The magnetization curve of the spin-½ Heisenberg double comb

Each cell n ∈ ℤ has spins aₙ, bₙ and cₙ of length ½ (ħ = 1), and

H = H₀ − h Sᶻ_total, with H₀ = Σₙ [bₙ·bₙ₊₁ − aₙ·bₙ − bₙ·cₙ].

Bound M, the ground state's Sᶻ per cell, for h ≥ 0.

Bounds on energies, M and h are rounded outwards (lower ones down, upper ones up). Widths come from the printed bounds.

Let e(h) be the ground-state energy per cell. At h = 1.2, the translates of

K = b₁·b₂ − a₂·b₂ − b₁·c₁ − 1.2 aᶻ₂ − 0.6 bᶻ₁ − 0.6 bᶻ₂ − 1.2 cᶻ₁

add up to H. The sectors of K begin at 1.55 for total Sᶻ = −2 (1 state), 0.111 for −1 (4), −1.091 for 0 (6), −(23 + 2√89)/20 ≈ −2.0934 for 1 (4) and −2.05 for 2 (1). So e(1.2) ≥ −2.094.

Below, L ≤ e comes in the same way from clusters of up to ten spins, with the best added operator that cancels between translates. These are separate certificates, which are not printed, and L(1.2) = −2.071 improves on the bound from K. A matrix-product state with ⟨H₀⟩ ≤ ε and magnetization m (both rounded safely) gives e ≤ U = ε − hm, rounded up. Reversing all spins shows that M ≥ 0 for h > 0. A ground state at h is a trial state at h′, so (h′ − h)M ≤ U(h) − L(h′), and the best h′ on each side gives the last column. A cluster certificate proves M = 1.5 for h > 1.281.

h | ε | m | U | L | proved M
0 | −0.8532 | 0 | −0.8532 | −0.872 | within ±0.33
0.1 | −0.834 | 0.3661 | −0.8706 | −0.886 | 0 to 0.74
0.2 | −0.7865 | 0.6896 | −0.9244 | −0.944 | 0.38 to 1.02
0.3 | −0.7359 | 0.8957 | −1.0046 | −1.027 | 0.60 to 1.13
0.4 | −0.6948 | 1.0145 | −1.1006 | −1.128 | 0.78 to 1.19
0.5 | −0.6651 | 1.0812 | −1.2057 | −1.232 | 0.89 to 1.24
0.6 | −0.6411 | 1.1252 | −1.3162 | −1.341 | 0.96 to 1.26
0.7 | −0.6177 | 1.1611 | −1.4304 | −1.456 | 1.00 to 1.29
0.8 | −0.5925 | 1.1948 | −1.5483 | −1.576 | 1.05 to 1.31
0.9 | −0.5632 | 1.2292 | −1.6694 | −1.699 | 1.09 to 1.33
1 | −0.5275 | 1.2667 | −1.7942 | −1.823 | 1.13 to 1.36
1.1 | −0.481 | 1.3109 | −1.9229 | −1.947 | 1.16 to 1.39
1.2 | −0.4123 | 1.3705 | −2.0569 | −2.071 | 1.20 to 1.44
1.3 | −0.25 | 1.5 | −2.2 | −2.2 | 1.5

The trial magnetization rises at every step of this grid until it saturates.

At h = 0.6, the rows 0.3 and 1.2 give (−1.027 + 1.3162)/0.3 ≤ M ≤ (−1.3162 + 2.071)/0.6. That interval depends on the cluster (a run of sites in the order a₁, b₁, c₁, a₂, …) as follows.

best of up to three clusters of each length, by the sum of both L | L(0.3) | L(1.2) | M(0.6) | width, as a part of saturation | time
b₁…b₂ | −1.237 | −2.094 | 0.26 to 1.30 | 69% | 0.08 s
a₁…b₂ | −1.214 | −2.092 | 0.34 to 1.30 | 64% | 0.1 s
a₁…c₂ | −1.191 | −2.091 | 0.41 to 1.30 | 59% | 0.1 s
b₁…b₃ | −1.055 | −2.079 | 0.87 to 1.28 | 27% | 0.3 s
a₁…b₃ | −1.043 | −2.078 | 0.91 to 1.27 | 24% | 0.6 s
a₁…c₃ | −1.032 | −2.077 | 0.94 to 1.27 | 22% | 1 s
first table (up to 10 spins) | −1.027 | −2.071 | 0.96 to 1.26 | 20% | 11 s

The rounded table can't prove an exactly flat plateau, but it limits how wide one can be. A state of magnetization M has ⟨H₀⟩ ≥ L + hM for every row of the first table. To be a ground state it must lie at or below every trial energy, which is possible only between the fields listed here for chosen values of M.

M | ⟨H₀⟩ ≥ | lowest h | highest h
0 | −0.872 | 0 | (−0.834 + 0.872)/0.3661 ≤ 0.11
1/2 | −0.836 | (−0.836 + 0.8532)/0.5 ≥ 0.03 | (−0.7359 + 0.836)/(0.8957 − 0.5) ≤ 0.26
1 | −0.727 | (−0.727 + 0.7865)/(1 − 0.6896) ≥ 0.19 | (−0.6177 + 0.727)/(1.1611 − 1) ≤ 0.68